A two-dimensional exciton moving across a magnetic field

An electron and a hole with mass ratio m_h/m_e = 1 have pseudomomentum K = 10 across a field B = 10, which puts their guiding centres K/B = 1 apart. In units with reduced mass and Coulomb coupling 1, their relative motion has H = ½p² + 12.5(x − 1)² + 12.5y² − 1/r. Enclose E, the lowest level with odd parity under y → −y, in the 2D continuum.

Bounds, including intermediate ones, are rounded outwards (lower ones down, upper ones up), and each ε up to which W ≥ 0 is proved is rounded down. Gaps and percentages come from the printed numbers.

Expanded, H = H₀ − 1/r with H₀ = ½p² + 12.5r² − 25x + 12.5. Its normal modes have Ω = 5 along x; Ω = 5 along y, with one quantum of 5 for the odd parity. So its spectrum in the sector starts at E₀ = 10.

Dropping the harmonic terms leaves the Coulomb level n = 3/2, so E ≥ −2/9. Giving 0.095p² to the attraction puts its level n = 3/2 at −(2/9)/0.19. Then H₀ − 0.095p² starts at 10·√0.81 ≥ 9.0000. Together, E ≥ 7.8304. From above, the trial function r e^(−λr) with n, abs(m) = 3/2, 1 has ⟨H⟩ = 0.5λ² − (2/3)λ + 12.5 + 62.5/λ², and λ = 3.5 gives E ≤ 21.3938.

To prove E ≥ ε, show that H − ε has no negative eigenvalue. For a share t of the kinetic energy, write H − ε = [t(p² + λ²)/2 − 1/r] + W. The bracket is diagonal in the Sturmians, which are Coulomb functions with the common exponent λ and ⟨1/r⟩ = 1. Its entries are tλn − 1, with n = radial nodes + |m| + ½, so only the first few are negative. If W ≥ 0, then W ≥ WP(PWP)⁻¹PW for any projector P (Aronszajn), and with P on a few Sturmians that leaves a finite matrix. For one function φ, with w = ⟨s, Wφ⟩ on each Sturmian s, the determinant changes sign, so that one negative eigenvalue is lifted, if ⟨φ, Wφ⟩ + Σw²/(tλn − 1) < 0. Sturmians left out of a table have w = 0.

Take t = 0.099, λ = 4.5 and ε = 8.48. Then H₀ − 0.0495p² starts at 10·√0.901 ≥ 9.4921. That is at least ε + tλ²/2 = 9.482375, so W ≥ 0. For the single Sturmian φ with n, abs(m) = 3/2, 1,
  Wφ = [6.08175/r − 6.105 + 12.5r² − 25x]φ.
The table has each operator's element between s and φ at λ = 1. By scaling, w is their sum with the weights −6.105/4.5 ≈ −1.3567, 12.5/4.5³ ≈ 0.13717 and −25/4.5² ≈ −1.2346, plus 6.08175 for s = φ.
s (n, abs(m)) | overlap | r² | x | w | tλn − 1 | w²/(tλn − 1)
3/2, 1 | 3/2 | 15/2 | 0 | 5.075 | −0.33175 | −77.64
5/2, 1 | −√3/2 | −15√3/2 | 0 | −0.6070 | 0.11375 | 3.239
5/2, 2 | 0 | 0 | 5√3/4 | −2.673 | 0.11375 | 62.81
7/2, 1 | 0 | 15√6/4 | 0 | 1.260 | 0.55925 | 2.839
7/2, 2 | 0 | 0 | −√15/4 | 1.195 | 0.55925 | 2.553
9/2, 1 | 0 | −3√10/4 | 0 | −0.3253 | 1.00475 | 0.1053
The last column and ⟨φ, Wφ⟩ = 5.075 add up to −1.0 < 0. That lifts the bracket's only negative entry, so E ≥ 8.48.

Now P takes all Sturmians with n ≤ N. The upper bound is Rayleigh–Ritz's in the same shells, with its own λ, and both are checked in interval arithmetic.
N | functions | λ | t | lower | upper | gap/binding | seconds, given λ
3/2 | 1 | 4.5 | 0.099 | 8.4 | 22 | 14 | 0.01
5/2 | 3 | 4.5 | 0.078 | 8.81 | 15.0 | 6.4 | 0.01
7/2 | 6 | 5 | 0.06 | 8.94 | 11.9 | 3.1 | 0.01
11/2 | 15 | 5 | 0.0557 | 9.021 | 9.60 | 0.60 | 0.02
15/2 | 28 | 6 | 0.04183 | 9.0353 | 9.116 | 0.084 | 0.03
21/2 | 55 | 6 | 0.04172 | 9.03821 | 9.0413 | 0.0032 | 0.04
29/2 | 105 | 8 | 0.02597 | 9.038255 | 9.038358 | 1.1e-4 | 0.1
41/2 | 210 | 10 | 0.01747 | 9.03833629 | 9.03833708 | 8.2e-7 | 0.3
The binding energy obeys 0.96166292 ≤ E₀ − E ≤ 0.96166371, and relative gaps use its lower end. The earlier lower bounds fall short of the best upper one by 963% (free atom), 126% (shared kinetic energy) and 58% (one-function projection).

Keeping only the lowest angular momenta, at N = 29/2 and the same λ, with t searched afresh:
max abs(m) | its weight in ψ at N = 41/2 (uncertified) | lower | upper
1 | 0.1788 | 8.1 | 21
2 | 0.3446 | 8.62 | 14.3
3 | 0.2746 | 8.88 | 11.3
4 | 0.1359 | 9.003 | 9.89
5 | 0.0486 | 9.031 | 9.33

At N = 29/2 and λ = 8, a small t leaves more Sturmians with tλn < 1, and a large t makes W ≥ 0 fail sooner:
t | 1/(tλ) | W ≥ 0 is proved up to ε = | lower
0.003 | 41.7 | 9.8889 | none found
0.006 | 20.8 | 9.7779 | none found
0.01 | 12.5 | 9.6298 | 9.0283
0.02597 | 4.81 | 9.038255 | 9.038255
0.051 | 2.45 | 8.1096 | 8.109

The best Ritz function's moments (uncertified), with the first trial's in brackets, are ⟨1/r⟩ ≈ 0.980 (2.33), ⟨x²⟩ ≈ 1.03 (0.102), ⟨y²⟩ ≈ 0.295 (0.306) and ⟨x⟩ ≈ 0.965 (0).

Other levels, bounded the same way:
sector | level | lower | upper | level − E ≥ | ≤
even in y | 1 | 3.87096 | 3.87097 | −5.16738 | −5.16736

The sector's lowest level of H + gx is concave in g, and its slope is the mean ⟨x⟩. So the chords between lower bounds at ±g and E ≤ 9.03833708 enclose that mean.
g | lower at g | lower at −g | mean ≥ | ≤
8 | 15.39981430 | −0.02097140 | 0.79 | 1.14
0.8 | 9.79679012 | 8.25285955 | 0.948 | 0.982
0.07 | 9.10578079 | 8.97068487 | 0.9634 | 0.9665
The exciton's velocity is dE/dK = 2.5·(1 − ⟨x⟩), so 0.0837 ≤ dE/dK ≤ 0.0915, against 2.5 without the field.